A wire network of six cells at flux 1/12 per square

· 1 2 3 4
5 6 · · ·

Equal digits mark the unit squares of one cell, and thin wires follow the cells' outlines. With f = 1/12 flux quanta per square, bound the lowest eigenvalue λ of (−i d/ds − a)², where a is the vector potential along a wire and junctions are Kirchhoff. In a superconductor, λ sets the Little–Parks shift of Tc.

Bounds are rounded outwards (lower ones down, upper ones up). Percentages come from the printed bounds.

From the picture's lower left corner, the junctions are at A(2, 2), B(3, 2), C(4, 2), D(1, 1), E(2, 1), F(3, 1), G(4, 1), H(1, 0). A ring of length P whose flux is δ from an integer costs at least (2πδ/P)². Share out each wire's kinetic energy among rings:

cells enclosed | wires | P | flux | level | share | share×level ≥
4 | CG CG′ | 4 | 1/12 | π²/576 | 1/2 | 0.0085
5 | DH DH′ | 4 | 1/12 | π²/576 | 1/2 | 0.0085
1, 2 | AB AD BF DE EF | 6 | 1/6 | π²/324 | 1/2 | 0.0152
1, 6 | AD AE DH EH | 6 | 1/6 | π²/324 | 1/2 | 0.0152
2, 3 | AB AE BC CG EF FG | 6 | 1/6 | π²/324 | 1/2 | 0.0152
3, 4 | BC BF CG′ FG | 6 | 1/6 | π²/324 | 1/2 | 0.0152
5, 6 | DE DH′ EH | 6 | 1/6 | π²/324 | 1/2 | 0.0152

No wire's shares may exceed 1 in all, and each wire collects share×level from every ring through it. The phase θ is for later.

wire | cells beside it | ℓ | θ = 2πf∫x dy | share used | cost per probability
AB | 2 | 1 | 0 | 1 | 0.0152 + 0.0152 = 0.0304
AD | 1 | 2 | −π/6 | 1 | 0.0152 + 0.0152 = 0.0304
AE | 1, 2 | 1 | −π/3 | 1 | 0.0152 + 0.0152 = 0.0304
BC | 3 | 1 | 0 | 1 | 0.0152 + 0.0152 = 0.0304
BF | 2, 3 | 1 | −π/2 | 1 | 0.0152 + 0.0152 = 0.0304
CG | 3, 4 | 1 | −2π/3 | 1 | 0.0085 + 0.0152 = 0.0237
CG′ | 4 | 3 | −5π/6 | 1 | 0.0085 + 0.0152 = 0.0237
DE | 1, 6 | 1 | 0 | 1 | 0.0152 + 0.0152 = 0.0304
DH | 5, 6 | 1 | −π/6 | 1 | 0.0085 + 0.0152 = 0.0237
DH′ | 5 | 3 | 0 | 1 | 0.0085 + 0.0152 = 0.0237
EF | 2 | 1 | 0 | 1 | 0.0152 + 0.0152 = 0.0304
EH | 6 | 2 | −π/3 | 1 | 0.0152 + 0.0152 = 0.0304
FG | 3 | 1 | 0 | 1 | 0.0152 + 0.0152 = 0.0304

The cheapest wire bounds the whole, so λ ≥ 0.0237, set by CG, CG′, DH and DH′. From above, London's trial state has constant modulus. If its phase winds (0, 0, 0, 0, 0, 0) times around the cells, its loop currents 2πj obey Kirchhoff's equations, with lengths as resistances and winding − flux as the source:

4j₁ − j₂ − j₆ = −1/12
−j₁ + 4j₂ − j₃ = −1/12
−j₂ + 4j₃ − j₄ = −1/12
−j₃ + 4j₄ = −1/12
4j₅ − j₆ = −1/12
−j₁ − j₅ + 4j₆ = −1/12

Thus j = (−20, −20, −19, −15, −15, −19)/492, and Σj×(right side) = 3/164. Times 4π², over the total length 19, this gives λ ≤ 0.03801. The windings (0, 0, 0, 0, 1, 0) give the next-lowest value, 0.4681.

Solving on each wire gives an exact count. The levels below k² number Σ⌊kℓ/π⌋ plus the negative pivots of the Hermitian matrix with diagonal Σ cot kℓ and off-diagonals −Σexp(iθ)/sin kℓ.

Here every kℓ is below π, so only the pivots count.

k | pivots, A to H | count
0.1946 | 12.6, 13.1, 9.62, 13.4, 12.1, 9.52, 2.24, 0.0032 | 0
0.1947 | 12.6, 13.1, 9.61, 13.4, 12.1, 9.52, 2.23, −0.00058 | 1

The count gives 0.037869 ≤ λ ≤ 0.037909. The rings reach 63% of that upper bound, and London's exceeds it by 0.27%.

The three methods at this and other fields:

flux f | rings' bound, best shares | λ | London's bound | windings
1/12 | 0.0252 | 0.037869 to 0.037909 | 0.0381 | (0, 0, 0, 0, 0, 0)
1/6 | 0.100 | 0.150 to 0.151 | 0.153 | (0, 0, 0, 0, 0, 0)
1/4 | 0.214 | 0.308 to 0.309 | 0.343 | (0, 0, 0, 0, 0, 0)
1/3 | 0.140 | 0.413 to 0.414 | 0.533 | (0, 1, 0, 0, 0, 0)
5/12 | 0.239 | 0.460 to 0.461 | 0.562 | (0, 0, 1, 0, 0, 1)
1/2 | 0.308 | 0.493 to 0.494 | 0.557 | (0, 1, 0, 1, 0, 1)